29 particles with the Yukawa repulsion exp(−5r)/r in a periodic 3D cell

29 identical classical particles lie in a periodic cell of volume 29, which is a right prism over a 60° rhombus, with c/a = √(8/3). They and their images interact by v(r) = exp(−5r)/r. Enclose e₀, the least value of the energy per particle e.

Bounds are rounded outwards (lower ones down, upper ones up). Gaps come from the printed bounds.

The edges are 2.737, 2.737, 4.47, and the wave exp(2πik·x) with indices (n₁ n₂ n₃) has k² = q/179.804, where q = 32n₁² + 32n₂² + 9n₃² − 32n₁n₂. Take Ewald's split v = s + w with s = ∫ exp(−τr²) exp(−6.25/τ) dτ/√(πτ) over τ > π, and let a hat denote the Fourier transform. Then e = b + ½ Σ s(r) + ½ Σ m ŵ(k). The first sum is over a particle's partners and images, averaged over particles, and the second over k ≠ 0, with m = |Σ exp(2πik·x)|²/841. The constant is b = [ŵ(0) − w(0)]/2 = 0.012788. Both sums are nonnegative, so e₀ ≥ 0.01278.

A Bravais lattice fits if its reciprocal basis has integer indices with determinant ±29. The best found are:
basis | q | first three r (partners) | ½ Σ s | ½ Σ m ŵ | e, at most
(1 2 −3) (3 1 −1) (2 2 3) | 177, 233, 209 | 1.05 (2), 1.066 (2), 1.091 (2) | 0.005864 | 0.002944 | 0.02160
(1 0 4) (2 −1 0) (1 3 −1) | 176, 224, 233 | 1.011 (2), 1.088 (2), 1.107 (2) | 0.00596 | 0.00295 | 0.02170
(1 0 4) (2 2 −3) (2 −1 −1) | 176, 209, 233 | 0.979 (2), 1.099 (2), 1.148 (2) | 0.00622 | 0.00300 | 0.02201
(1 −1 −3) (2 2 −3) (1 0 5) | 177, 209, 257 | 0.97 (2), 1.083 (2), 1.155 (2) | 0.00637 | 0.00301 | 0.02217
The best of 304 numerical descents is lower by 0.00022. A particle's nearest partners average 0.41 at 0.99, 0.21 at 1.01, 0.069 at 1.04, 3.31 at 1.05–1.09, 2.07 at 1.10–1.11 and 1.24 at 1.13–1.14, and its verified energy gives e₀ ≤ 0.02138.

Following Delsarte and Yudin, move a function g(x) = Σ g_k cos(2πk·x)/29 from the first sum to the second. Both stay nonnegative if g lies below s summed over images and g_k ≥ −ŵ(k), and the bound rises by [g₀ − g(0)]/2. Linear programs find g, and Taylor bounds on boxes prove the inequality. Gaps are relative to the 0.00859 between b and the upper bound. Unused waves have g_k = 0, so their ½ Σ m ŵ is dropped, which is listed for the best trial on the same scale. The relaxed (dual) optimum can give an unused wave an impossible m ≤ −0.002, and the first with k² < 5.5 is named.
q up to | waves | lower bound | gap | dropped | violated | seconds
41 | 22 | 0.01338 | 93% | 33% | m(1 1 2) = −0.28 | 0.2
128 | 72 | 0.01667 | 55% | 33% | m(2 1 2) = −0.17 | 0.5
209 | 146 | 0.01782 | 41% | 20% | m(3 3 1) = −0.24 | 0.7
432 | 462 | 0.02025 | 13% | under 0.1% | m(3 2 5) = −0.067 | 2.9
656 | 844 | 0.02033 | 12% | under 0.1% | m(2 2 8) = −0.016 | 6.7
873 | 1302 | 0.02034 | 12% | under 0.1% | m(5 4 5) = −0.018 | 10
So 0.02034 ≤ e₀ ≤ 0.02138.

Some waves of the best certificate, with m averaged over those related by symmetry (uncertified; 0 means zero within the solvers' tolerance):
indices | number | q | k | ŵ | ŵ + g_k | m, relaxed | m, trial
(0 0 1) | 2 | 9 | 0.224 | 0.0544 | 0.0684 | 0 | 2×10⁻⁵
(1 1 0) | 6 | 32 | 0.422 | 0.0307 | 0.0386 | 0 | 0.00039
(0 0 2) | 2 | 36 | 0.447 | 0.0278 | 0.0344 | 0 | 3×10⁻⁶
(1 1 3) | 12 | 113 | 0.793 | 0.00479 | 0.00355 | 0 | 0.00031
(2 2 0) | 6 | 128 | 0.844 | 0.00346 | 0.00211 | 0 | 0.0021
(2 1 2) | 12 | 132 | 0.857 | 0.00317 | 0.00168 | 0 | 0.00050
(2 2 1) | 12 | 137 | 0.873 | 0.00285 | 0.00153 | 0 | 0.00087
(0 0 4) | 2 | 144 | 0.895 | 0.00245 | 0.00131 | 0 | 0.0025
(2 2 2) | 12 | 164 | 0.955 | 0.00160 | 0.00045 | 0 | 0.010
(1 1 4) | 12 | 176 | 0.989 | 0.00125 | 0 | 0.013 | 0.093
(2 1 3) | 12 | 177 | 0.992 | 0.00122 | 0 | 0.016 | 0.0027
(2 2 3) | 12 | 209 | 1.078 | 0.000629 | 0 | 0.16 | 0.071
(3 2 0) | 12 | 224 | 1.116 | 0.000463 | 0 | 0.046 | 0.18
(0 0 5) | 2 | 225 | 1.119 | 0.000453 | 0 | 0.035 | 0.0062
(3 2 1) | 24 | 233 | 1.138 | 0.000385 | 0 | 0.15 | 0.089
(2 1 4) | 12 | 240 | 1.155 | 0.000334 | 0 | 0.25 | 0.20
(1 1 5) | 12 | 257 | 1.196 | 0.000237 | 0 | 0.12 | 0.045
(3 2 2) | 24 | 260 | 1.203 | 0.000223 | 0 | 0.098 | 0.065
(2 2 4) | 12 | 272 | 1.230 | 0.000175 | 7.4×10⁻⁵ | 0 | 0.046
(3 3 0) | 6 | 288 | 1.266 | 0.000127 | 0 | 0.085 | 0.036
Over all waves, and from unrounded values, the trial's ½ Σ (ŵ + g_k) m is 29% of the gap, with 4% from (1 1 0), and its pairs' s − g is the rest.

The infinite fcc crystal has e = 0.02063. That lies within the enclosure, so no frustration is proved.